BC₃²²⁺ as an irregular planar cluster: a two-sided bound from Temple's inequality, with the next level bounded by Sturmians

An electron moves around these fixed nuclei, with positions (x, y, z) in bohr:
  1: charge 5 at (0.07, 0.16, 0)
  2: charge 6 at (−0.02, −0.12, 0)
  3: charge 6 at (−0.27, 0.04, 0)
  4: charge 6 at (0.25, −0.01, 0)
E is the ground-state energy. In atomic units, without the constant repulsion between the nuclei, H = −∇²/2 + V, where V is the sum over the nuclei of −(charge)/(distance from the nucleus). Write Δ for ∇².
A variational calculation with many Gaussians gives E ≈ −81.33 (computed). It guides the search, but the proof does not rely on it. The task is to bound E from both sides, without a basis set. Proved bounds are rounded outwards at each step, and the window comes from the printed bounds.

Let E₁ be the next level among states that are even in z, as the lowest one is. On these states (H − E)(H − E₁) ≥ 0, as no level lies between. For a trial state with mean ⟨H⟩ < E₁ and variance σ² = ⟨H²⟩ − ⟨H⟩², that gives
  ⟨H⟩ − σ²/(E₁ − ⟨H⟩) ≤ E ≤ ⟨H⟩ (Temple's inequality).
E₁ may be replaced by a proved lower bound that is still above ⟨H⟩, but not by a variational estimate, which is too high. So first bound E₁ from below.

Let T = (k² − ∇²)/2. By the Birman–Schwinger principle, H has as many levels below −k²/2 as −kT⁻¹V has eigenvalues above k. For one nucleus of charge Z, that operator's eigenvalues are Z/n, and its eigenfunctions are the Sturmians of shell n, which are hydrogen-like orbitals that all have the exponent k. Keep the shells n ≤ N on each nucleus, and raise its other eigenvalues to Z/(N + 1). In the inner product ⟨f|T|g⟩, that gives
  −kT⁻¹V ≤ C + F,
where the number C is the sum of Z/(N + 1) over the nuclei, and F is the sum of Z(1/n − 1/(N + 1)) times the projection on each shell that is kept. F has finite rank, so its eigenvalues are those of a small matrix of the Sturmians' overlaps. These are polynomials times exponentials, such as (1 + kR) exp(−kR) for two 1s Sturmians a distance R apart. If C plus F's second largest eigenvalue on these states is at most k, then E₁ ≥ −k²/2. Here are the smallest such k, rounded up, as shells are added:
  N | size of the matrix | C | k | F's two largest eigenvalues | −k²/2, rounded down
  1 | 4 | 11.500 | 14.6 | 3.458, 3.018 | −106.6
  2 | 16 | 7.667 | 12 | 5.958, 4.333 | −72.0
  3 | 40 | 5.750 | 11.3 | 7.915, 5.549 | −63.9
At k = 11.3, the condition was verified in interval arithmetic, which proves E₁ ≥ −63.9.

Terms that are alike share a coefficient, and are written as sums:
  Σ is over all the nuclei
  Σ_A is over nucleus 1
  Σ_B is over nucleus 2
  Σ_C is over nucleus 3
  Σ_K is over the pair (1, 4), 0.25 apart
  Σ_L is over the pair (1, 2), 0.29 apart
  Σ_M is over the pair (2, 3), 0.30 apart
  Σ_N is over the pair (2, 4), 0.29 apart
  Σ_O is over the pair (1, 3), 0.36 apart
  Σ_T is over the triple (1, 2, 4)
  Σ_U is over the triple (1, 2, 3)
Inside a sum, a, b and d are the electron's distances from the first, second and third nucleus. So |∇a| = 1 and Δa = 2/a, and c = ∇a·∇b is the cosine of the angle between the directions to the two nuclei. Also r² = x² + y² + z².

Now take ψ = P, with P a combination of Slater-like functions, so that Hψ = VP − ΔP/2. The variance is the mean square of Hψ/ψ − ⟨H⟩, the deviation of the local energy. The tables of regions show where that is large, but do not steer the search. Each round scans a fixed list of functions, with exponents and constants sized from the variational calculation, skipping any that are nearly combinations of those in use. Of the candidates that do not raise ⟨H⟩ too far, it keeps the one that gives the least σ². The others shown are sampled afterwards, favouring a low σ² or ⟨H⟩ but leaving out near-ties with the one kept. These rounds are only computed, and the last state is then treated rigorously.

Using the computed E, draw an exponent at random near 0.9√(−2E), and round it. Start with equal orbitals on all the nuclei, P = Σ(exp(−12a)).
Then ⟨H⟩ ≈ −72.8 and σ² ≈ 3200. Temple's correction is about 3200/8.9 ≈ 360.

Round 1. The variance comes from these regions:
  region | probability | share of σ² | mean deviation there
  within 0.1 of nucleus 1 | 10% | 27% | 39
  within 0.1 of nucleus 2 | 9% | 18% | 26
  within 0.1 of nucleus 3 | 8% | 23% | 50
  within 0.1 of nucleus 4 | 9% | 19% | 33
  in between | 62% | 13% | −22
  over 0.3 from every nucleus | 2% | under 0.5% | −18
Some of the candidates have these Laplacians:
  f = Σ_B(a exp(−12a)), Δf = Σ_B((2/a − 48 + 144a) exp(−12a)).
  f = exp(−20√(0.1 + r²)), Δf = (400r²/(0.1 + r²) + 20r²/((0.1 + r²)√(0.1 + r²)) − 60/√(0.1 + r²)) exp(−20√(0.1 + r²)).
  f = Σ_K(exp(−12b)/(0.2 + a)), Δf = Σ_K((−24/(b(0.2 + a)) + 144/(0.2 + a) − 2/(a(0.2 + a)²) + 24c/(0.2 + a)² + 2/(0.2 + a)³) exp(−12b)).
  f = exp(−12√(0.1 + r²)), Δf = (144r²/(0.1 + r²) + 12r²/((0.1 + r²)√(0.1 + r²)) − 36/√(0.1 + r²)) exp(−12√(0.1 + r²)).
  f = Σ_L(exp(−6a − 6b)), Δf = Σ_L((−12/a − 12/b + 72 + 72c) exp(−6a − 6b)).
  f = Σ_L((a + b)² exp(−6a − 6b)), Δf = Σ_L((4(a + b)/a − 12(a + b)²/a + 4(a + b)/b − 12(a + b)²/b + 4(1 + c) − 48(1 + c)(a + b) + 72(1 + c)(a + b)²) exp(−6a − 6b)).
With the coefficients that minimize σ² for each of the 90 candidates, the results include:
  function | its coefficient | ⟨H⟩ | σ²
  Σ_B(a exp(−12a)) | 13 | −78.15 | 1070
  exp(−20√(0.1 + r²)) | 940 | −78.54 | 353
  Σ_K(exp(−12b)/(0.2 + a)) | no gain (meaning under about 1%)
  exp(−12√(0.1 + r²)) | 65 | −80.54 | 99.4
  Σ_L(exp(−6a − 6b)) | 26 | −77.73 | 400
  Σ_L((a + b)² exp(−6a − 6b)) | 50 | −77.01 | 268
  Σ_T((a + b + d) exp(−4a − 4b − 4d)) | 27 | −79.92 | 92.1
Keep Σ_T((a + b + d) exp(−4a − 4b − 4d)). Rounded, P = Σ(exp(−12a)) + 30 Σ_T((a + b + d) exp(−4a − 4b − 4d)).
Then ⟨H⟩ ≈ −79.9 and σ² ≈ 94. Temple's correction is about 94/16 ≈ 5.9.

Round 2. The variance comes from these regions:
  region | probability | share of σ² | mean deviation there
  within 0.1 of nucleus 1 | 7% | 3% | −2
  within 0.1 of nucleus 2 | 6% | 15% | −14
  within 0.1 of nucleus 3 | 1% | 14% | 2
  within 0.1 of nucleus 4 | 7% | 12% | −8
  in between | 74% | 50% | 1
  over 0.3 from every nucleus | 5% | 6% | 9
Some of the candidates have these Laplacians:
  f = Σ_O(ab exp(−10a − 10b)), Δf = Σ_O((2a/b + 2b/a − 20a(2 + c) − 20b(2 + c) + 2c + 200ab(1 + c)) exp(−10a − 10b)).
  f = Σ_B(exp(−20a)), Δf = Σ_B((400 − 40/a) exp(−20a)).
  f = Σ_A(a³ exp(−12a)), Δf = Σ_A((12a − 96a² + 144a³) exp(−12a)).
  f = Σ_C(a² exp(−20a)), Δf = Σ_C((6 − 120a + 400a²) exp(−20a)).
With the coefficients that minimize σ² for each of the 89 candidates, the results include:
  function | its coefficient | ⟨H⟩ | σ²
  Σ_U((a + b + d) exp(−4a − 4b − 4d)) | 14 | −80.49 | 61.8
  Σ_O(ab exp(−10a − 10b)) | 360 | −80.39 | 60.3
  Σ_B(exp(−20a)) | 0.13 | −79.93 | 90.2
  exp(−12√(0.1 + r²)) | 36 | −80.69 | 72.8
  Σ_A(a³ exp(−12a)) | −54 | −80.02 | 89.1
  Σ_C(a² exp(−20a)) | 84 | −80.12 | 77.5
Keep Σ_O(ab exp(−10a − 10b)). Rounded, P = Σ(exp(−12a)) + 20 Σ_T((a + b + d) exp(−4a − 4b − 4d)) + 400 Σ_O(ab exp(−10a − 10b)).
Then ⟨H⟩ ≈ −80.4 and σ² ≈ 62. Temple's correction is about 62/17 ≈ 3.6.

Round 3. The variance comes from these regions:
  region | probability | share of σ² | mean deviation there
  within 0.1 of nucleus 1 | 7% | 8% | −2
  within 0.1 of nucleus 2 | 6% | 17% | −12
  within 0.1 of nucleus 3 | 2% | 7% | within ±0.5
  within 0.1 of nucleus 4 | 6% | 7% | −5
  in between | 74% | 56% | 1
  over 0.3 from every nucleus | 5% | 5% | 7
Some of the candidates have these Laplacians:
  f = Σ_K(ab exp(−6a − 6b)), Δf = Σ_K((2a/b + 2b/a − 12a(2 + c) − 12b(2 + c) + 2c + 72ab(1 + c)) exp(−6a − 6b)).
  f = Σ_K(exp(−6a − 6b)/(a + b)), Δf = Σ_K((−12/(a(a + b)) − 12/(b(a + b)) + 72(1 + c)/(a + b) − 2/(a(a + b)²) − 2/(b(a + b)²) + 24(1 + c)/(a + b)² + 4(1 + c)/(a + b)³) exp(−6a − 6b)).
  f = y² exp(−12√(0.1 + r²))/(0.1 + r²), Δf = (2/(0.1 + r²) − 84y²/((0.1 + r²)√(0.1 + r²)) − 14y²/(0.1 + r²)² + 144r²y²/(0.1 + r²)² + 60r²y²/((0.1 + r²)²√(0.1 + r²)) + 8r²y²/(0.1 + r²)³) exp(−12√(0.1 + r²)).
With the coefficients that minimize σ² for each of the 88 candidates, the results include:
  function | its coefficient | ⟨H⟩ | σ²
  Σ_K(ab exp(−6a − 6b)) | −48 | −80.62 | 48.5
  exp(−20√(0.1 + r²)) | 240 | −80.83 | 45.2
  Σ_K(exp(−12b)/(0.2 + a)) | 0.070 | −80.34 | 59.2
  Σ_L(exp(−6a − 6b)) | 3.5 | −80.72 | 41.4
  Σ_K(exp(−6a − 6b)/(a + b)) | 0.24 | −80.35 | 53.1
  y² exp(−12√(0.1 + r²))/(0.1 + r²) | −29 | −80.44 | 55.2
Keep Σ_L(exp(−6a − 6b)). Rounded, P = Σ(exp(−12a)) + 17 Σ_T((a + b + d) exp(−4a − 4b − 4d)) + 400 Σ_O(ab exp(−10a − 10b)) + 3 Σ_L(exp(−6a − 6b)).
Then ⟨H⟩ ≈ −80.7 and σ² ≈ 42. Temple's correction is about 42/17 ≈ 2.5.

Round 4. The variance comes from these regions:
  region | probability | share of σ² | mean deviation there
  within 0.1 of nucleus 1 | 8% | 5% | 3.5
  within 0.1 of nucleus 2 | 7% | 10% | −6
  within 0.1 of nucleus 3 | 2% | 10% | −3
  within 0.1 of nucleus 4 | 5% | 15% | −8
  in between | 74% | 56% | 1
  over 0.3 from every nucleus | 4% | 4% | 5
Some of the candidates have these Laplacians:
  f = Σ_K(exp(−2.4a − 9.6b)), Δf = Σ_K((−4.8/a − 19.2/b + 5.76(17 + 8c)) exp(−2.4a − 9.6b)).
  f = Σ_C(exp(−20a)), Δf = Σ_C((400 − 40/a) exp(−20a)).
  f = Σ_N(exp(−6a − 6b)), Δf = Σ_N((−12/a − 12/b + 72 + 72c) exp(−6a − 6b)).
  f = Σ_L(exp(−6a − 12b)), Δf = Σ_L((−12/a − 24/b + 180 + 144c) exp(−6a − 12b)).
  f = Σ_A(a exp(−12a)), Δf = Σ_A((2/a − 48 + 144a) exp(−12a)).
With the coefficients that minimize σ² for each of the 87 candidates, the results include:
  function | its coefficient | ⟨H⟩ | σ²
  Σ_K(exp(−2.4a − 9.6b)) | 1.4 | −80.68 | 33.1
  Σ_C(exp(−20a)) | −0.073 | −80.72 | 40.9
  Σ_N(exp(−6a − 6b)) | 3.1 | −80.89 | 30.2
  Σ_L(exp(−6a − 12b)) | no gain
  exp(−12√(0.1 + r²)) | 13 | −80.82 | 39.5
  Σ_A(a exp(−12a)) | no gain
Keep Σ_N(exp(−6a − 6b)). Rounded, P = Σ(exp(−12a)) + 16 Σ_T((a + b + d) exp(−4a − 4b − 4d)) + 400 Σ_O(ab exp(−10a − 10b)) + 4 Σ_L(exp(−6a − 6b)) + 3 Σ_N(exp(−6a − 6b)).
Then ⟨H⟩ ≈ −80.9 and σ² ≈ 30. Temple's correction is about 30/17 ≈ 1.8.

Round 5. The variance comes from these regions:
  region | probability | share of σ² | mean deviation there
  within 0.1 of nucleus 1 | 7% | 3% | 1.2
  within 0.1 of nucleus 2 | 8% | 12% | −2
  within 0.1 of nucleus 3 | 1% | 12% | −6
  within 0.1 of nucleus 4 | 6% | 9% | −5
  in between | 74% | 61% | 0.5
  over 0.3 from every nucleus | 4% | 3% | 3
Some of the candidates have these Laplacians:
  f = Σ_A(exp(−12a)/(0.5 + a)), Δf = Σ_A((−24/(a(0.5 + a)) + 144/(0.5 + a) − 2/(a(0.5 + a)²) + 24/(0.5 + a)² + 2/(0.5 + a)³) exp(−12a)).
  f = Σ_K(exp(−10a − 10b)), Δf = Σ_K((−20/a − 20/b + 200 + 200c) exp(−10a − 10b)).
  f = Σ_M(exp(−6a − 6b)/(a + b)), Δf = Σ_M((−12/(a(a + b)) − 12/(b(a + b)) + 72(1 + c)/(a + b) − 2/(a(a + b)²) − 2/(b(a + b)²) + 24(1 + c)/(a + b)² + 4(1 + c)/(a + b)³) exp(−6a − 6b)).
  f = Σ_O(exp(−12a − 6b)), Δf = Σ_O((−24/a − 12/b + 180 + 144c) exp(−12a − 6b)).
With the coefficients that minimize σ² for each of the 86 candidates, the results include:
  function | its coefficient | ⟨H⟩ | σ²
  Σ_A(exp(−12a)/(0.5 + a)) | no gain
  Σ_K(exp(−10a − 10b)) | 2.7 | −80.86 | 24.5
  Σ_M(exp(−6a − 6b)/(a + b)) | 0.51 | −81.08 | 22.8
  Σ_O(exp(−12a − 6b)) | no gain
Keep Σ_M(exp(−6a − 6b)/(a + b)). Rounded, P = Σ(exp(−12a)) + 17 Σ_T((a + b + d) exp(−4a − 4b − 4d)) + 400 Σ_O(ab exp(−10a − 10b)) + 4 Σ_L(exp(−6a − 6b)) + 4 Σ_N(exp(−6a − 6b)) + 0.5 Σ_M(exp(−6a − 6b)/(a + b)).
Then ⟨H⟩ ≈ −81.1 and σ² ≈ 23. Temple's correction is about 23/17 ≈ 1.4.

Round 6. The variance comes from these regions:
  region | probability | share of σ² | mean deviation there
  within 0.1 of nucleus 1 | 7% | 4% | −1.0
  within 0.1 of nucleus 2 | 9% | 17% | −1
  within 0.1 of nucleus 3 | 2% | 8% | within ±0.5
  within 0.1 of nucleus 4 | 6% | 11% | −4
  in between | 73% | 56% | 0.4
  over 0.3 from every nucleus | 3% | 4% | 3
Some of the candidates have these Laplacians:
  f = Σ_M(exp(−10a − 10b)), Δf = Σ_M((−20/a − 20/b + 200 + 200c) exp(−10a − 10b)).
  f = Σ_O(b exp(−12a)), Δf = Σ_O((2/b − 24b/a + 144b − 24c) exp(−12a)).
  f = Σ_M(exp(−12a)/(0.5 + b)), Δf = Σ_M((−24/(a(0.5 + b)) + 144/(0.5 + b) − 2/(b(0.5 + b)²) + 24c/(0.5 + b)² + 2/(0.5 + b)³) exp(−12a)).
With the coefficients that minimize σ² for each of the 85 candidates, the results include:
  function | its coefficient | ⟨H⟩ | σ²
  Σ_K(exp(−6a − 6b)/(a + b)) | 0.34 | −81.08 | 15.9
  Σ_K(exp(−10a − 10b)) | 3.6 | −81.09 | 15.3
  Σ_M(exp(−10a − 10b)) | −53 | −81.23 | 16.0
  Σ_O(b exp(−12a)) | 0.40 | −81.07 | 22.3
  Σ_M(exp(−12a)/(0.5 + b)) | −0.17 | −81.08 | 21.6
Keep Σ_K(exp(−10a − 10b)). Rounded, P = Σ(exp(−12a)) + 20 Σ_T((a + b + d) exp(−4a − 4b − 4d)) + 500 Σ_O(ab exp(−10a − 10b)) + 4.4 Σ_L(exp(−6a − 6b)) + 4 Σ_N(exp(−6a − 6b)) + 0.6 Σ_M(exp(−6a − 6b)/(a + b)) + 4 Σ_K(exp(−10a − 10b)).
Then ⟨H⟩ ≈ −81.07 and σ² ≈ 16. Temple's correction is about 16/17 ≈ 0.94.

Round 7. The variance comes from these regions:
  region | probability | share of σ² | mean deviation there
  within 0.1 of nucleus 1 | 7% | 10% | 1.4
  within 0.1 of nucleus 2 | 8% | 16% | −3
  within 0.1 of nucleus 3 | 2% | 8% | −4
  within 0.1 of nucleus 4 | 6% | 4% | −2.3
  in between | 73% | 56% | 0.3
  over 0.3 from every nucleus | 4% | 6% | 3
Some of the candidates have these Laplacians:
  f = r² exp(−12√(0.1 + r²)), Δf = (6 + 144r⁴/(0.1 + r²) + 12r⁴/((0.1 + r²)√(0.1 + r²)) − 84r²/√(0.1 + r²)) exp(−12√(0.1 + r²)).
  f = r² exp(−12√(0.03 + r²)), Δf = (6 + 144r⁴/(0.03 + r²) + 12r⁴/((0.03 + r²)√(0.03 + r²)) − 84r²/√(0.03 + r²)) exp(−12√(0.03 + r²)).
With the coefficients that minimize σ² for each of the 84 candidates, the results include:
  function | its coefficient | ⟨H⟩ | σ²
  Σ_B(a exp(−12a)) | 2.9 | −81.19 | 12.2
  r² exp(−12√(0.1 + r²)) | no gain
  Σ_M(exp(−10a − 10b)) | −53 | −81.27 | 10.2
  Σ_A(exp(−12a)/(0.5 + a)) | no gain
  r² exp(−12√(0.03 + r²)) | no gain
Keep Σ_M(exp(−10a − 10b)). Rounded, P = Σ(exp(−12a)) + 18 Σ_T((a + b + d) exp(−4a − 4b − 4d)) + 400 Σ_O(ab exp(−10a − 10b)) + 5 Σ_L(exp(−6a − 6b)) + 4 Σ_N(exp(−6a − 6b)) + 6.1 Σ_M(exp(−6a − 6b)/(a + b)) + 3.4 Σ_K(exp(−10a − 10b)) − 53 Σ_M(exp(−10a − 10b)).
Then ⟨H⟩ ≈ −81.26 and σ² ≈ 10. Temple's correction is about 10/17 ≈ 0.59.
One more round still finds a gain, but only seven rounds were planned, so stop here.

For the last state kept, integration with interval arithmetic on boxes, with separate bounds at the nuclei and far away, gives −81.300 ≤ ⟨H⟩ ≤ −81.227 and σ² ≤ 10.7. Temple's correction is at most 10.7/17.3 ≤ 0.619, which proves −81.919 ≤ E ≤ −81.227, a window of 0.69.